Weighted clusters for the spin-1/2 Heisenberg model on a partly triangle-decorated star lattice, J = (0.6, 1, 0.5)

Spins 1/2 sit on the infinite star lattice with an extra site joined to both ends of each bond of one kind. Its 2D cell has twelve sites (A1 to A6, B1 to B6), and A5(0,−1) is A5 shifted by (0,−1) cells. Each cell's 21 bonds form three symmetry classes:
class 1, J₁ = 0.6: A1–A2, A1–A3, A2–A3, A4–A5, A4–A6, A5–A6 (original bonds, making triangles)
class 2, J₂ = 1: A1–B1, A1–B4, A2–B1, A2–B2, A3–B2, A3–B4, A4–B3, A4–B5, A5–B3, A5–B6, A6–B5, A6–B6 (making hexagons)
class 3, J₃ = 0.5: A1–A5(0,−1), A2–A4, A3–A6(−1,0) (original bonds, making dimers)
H = Σ J Sᵢ·Sⱼ counts each bond once, with ħ = 1. Bound the ground-state energy per site, e.

Bounds are rounded outwards (lower ones down, upper ones up). Unless stated otherwise, gaps and percentages come from the printed numbers.

Let c₁, c₂, c₃ be the means of ⟨S·S⟩ over each class. Then e = 0.3 c₁ + c₂ + 0.125 c₃. Adding angular momenta shows 2c₂ ≥ −1 on a two-arm star (A1, B1, B4), 2c₂ + c₃ ≥ −5/4 on a three-arm star (A1, B1, B4, A5(0,−1)) and c₁ + 2c₂ ≥ −3/4 on a triangle (A1, A2, B1). Multiplying by 0.075, 0.125 and 0.3 and summing gives e ≥ −0.4563.

Any state bounds e from above. These repeat a unit along the given cell vectors, perhaps with commuting or disjoint gates on top, so that interval arithmetic can evaluate them on the infinite lattice.
optimized unit | repeated by | e ≤
twelve unentangled spins | (1,0) (0,1) | −0.2104
twelve spins with 21 commuting gates exp(−iθSᶻSᶻ), one a bond, in local axes | (1,0) (0,1) | −0.375 + 10⁻⁶
one 12-site cluster | (1,0) (0,1) | −0.4110
one 12-site cluster joined by two 4-site gates | (1,0) (0,1) | −0.4136

For Anderson's cluster bound, spread one cell's total couplings, 3.6 for c₁, 12 for c₂ and 1.5 for c₃, over the matching terms in a cluster, to make an operator W. Averaged over its symmetry copies, ⟨W⟩ = 12e in the ground state, so e ≥ λ/12 for its lowest eigenvalue λ. The weights can be tuned, and other terms added with weights that cancel over equivalent places, since neither changes that average. These are six of 48 clusters tried with tuned weights, each the best trade-off of bound and simplicity in its size range, except IV, picked as a weaker contrast:
I, A1 with its five neighbours: A1, A5(0,−1), A2, A3, B1, B4
II, A1 with four of its five neighbours and three further sites: A1, A2, A3, B2, B1, B4, A4, A6(−1,0)
III, A1 with its five neighbours and five further sites: A1, A5(0,−1), A2, A3, B2, B1, B4, A4, A6(−1,0), B5, B5(−1,0)
IV, a class-1 triangle with three of its six neighbours and six further sites: A1, A2, A3, A4, A5(0,−1), A6(−1,0), B3, B5, B3(0,−1), B5(−1,0), B6(−1,0), B6(0,−1)
V, A1 with its five neighbours and seven further sites: A1, A5(0,−1), A2, A3, B2, B1, B4, A4(0,−1), A6(0,−1), B3(0,−1), B6(0,−1), A4, A6(−1,0)
VI, a class-3 bond with its eight neighbours and six further sites: A1, A5(0,−1), A2, A3, A4(0,−1), A6(0,−1), B2, B5(0,−1), B1, B4, B3(0,−1), B6(0,−1), A4, A2(0,−1), A6(−1,0), A3(1,−1)

The table has certified lower bounds on e, with the number of free weights in brackets. The gap is from a row's best bound to the best trial state's energy, relative to that energy's magnitude, 0.4136.
cluster | sites | bonds by class | equal weights | tuned weights | added pair terms | added four-site terms | gap | seconds
I | 6 | 3+4+1 | −0.5027 | −0.4339 (2) | none free | −0.4339 (3) | 4.9% | 0.1
II | 8 | 3+6+2 | −0.4242 | −0.4202 (3) | −0.4196 (7) | −0.4194 (50) | 1.4% | 0.4
III | 11 | 3+8+3 | −0.4890 | −0.4194 (5) | −0.4194 (14) | −0.4194 (140) | 1.4% | 5
IV | 12 | 3+6+3 | −0.5894 | none free | none free | none free | 43% | 0.1
V | 13 | 6+10+3 | −0.4345 | −0.4183 (8) | −0.4175 (22) | not run | 0.94% | 2
VI | 16 | 6+12+5 | −0.4194 | −0.4178 (4) | −0.4171 (12) | not run | 0.85% | 26
On VI, tuned weights close 28% of the gap from −0.4194 and added pair terms 12%. The 11 sites of III beat the 12 of IV by 0.17.

Number the sites of II from 1 to 8. Each row's terms share its weight evenly.
for | terms | equal weight | mean in a ground state of that W | tuned weight
c₁ | 1–2, 1–3 | 2.4 | 0.157 | 2.8
c₁ | 2–3 | 1.2 | 0.161 | 0.8
c₂ | 1–5, 1–6 | 4 | −0.467 | 1.9
c₂ | 2–4, 3–4 | 4 | −0.438 | 5.6
c₂ | 2–5, 3–6 | 4 | −0.409 | 4.5
c₃ | 2–7, 3–8 | 1.5 | −0.268 | 1.5
Equal weights let c₂ be −0.467 on 1–5 but −0.409 on the equivalent 2–5. Tuning gives these two terms the weights 0.95 and 2.3, and both means become −0.446 in a mixture of the tuned W's lowest states. For total Sᶻ = 0, 1, 2, 3, 4, W's lowest levels are −5.0423, −5.0423, −5.0142, −1.2931, 4.2750. With these rounded weights, interval Cholesky factorization proves W ≥ −5.0424, so e ≥ −0.4202.

That optimum still tells apart operators that the lattice makes equivalent. Added terms equalize the sets (a) and (b) in turn, each the best of up to four tried, using two of the four further free weights.
set | added terms | mean just before its turn | weight
(a) | S·S on 1–4 | −0.184 | −0.75
(a) | S·S on 2–6, 3–5 | −0.161 | 0.75
(b) | S·S on 1–7, 1–8 | −0.134 | −0.31
(b) | S·S on 2–8, 3–7 | −0.102 | 0.31
The six earlier weights are now 1, 2.6, 1.43, 6.16, 4.41, 1.5. With this rounding, W ≥ −5.0347, so e ≥ −0.4196, a gain of 0.0006. With unrounded weights, the two steps bring 31% and 69% of the gain.

The best lower bound is the table's entry for VI with added pair terms, whose certificate isn't printed. So −0.4171 ≤ e ≤ −0.4136, which is 0.2032 to 0.2067 below the unentangled state's −0.2104. Diagonalizing 12 sites with periods (1,0) (0,1) gives an uncertified −0.4182, which the lower bound rules out for the infinite lattice.
uncertified mean | optimum of cluster VI | best trial state | difference × coefficient in e
c₁ | 0.1687 | 0.1733 | 0.0014
c₂ | −0.4486 | −0.4543 | −0.0057
c₃ | −0.1531 | −0.0903 | 0.0079
The last column adds up to 0.0036, which differs from cluster VI's gap of 0.0035 owing to rounding.

Retuning cluster V, without added terms, at other values of J₃ gives these bounds, beside its uncertified means:
J₃ | e ≥ | c₁ | c₂ | c₃
−0.1 | −0.4087 | 0.18 | −0.46 | 0.03
0.1 | −0.4087 | 0.18 | −0.46 | −0.03
0.3 | −0.4117 | 0.18 | −0.46 | −0.09
0.7 | −0.4286 | 0.15 | −0.43 | −0.24
0.9 | −0.4424 | 0.14 | −0.42 | −0.31
1.3 | −0.4785 | 0.11 | −0.38 | −0.41
Used as a trial state at another J₃, the original ground state has energy e + (0.25 c₃)(J₃ − 0.5), which can't be below that row's bound. Since e ≤ −0.4136, J₃ = 0.9 gives c₃ ≥ (−0.4424 + 0.4136)/0.1 ≥ −0.288 and J₃ = 0.1 gives c₃ ≤ (−0.4087 + 0.4136)/(−0.1) ≤ −0.049.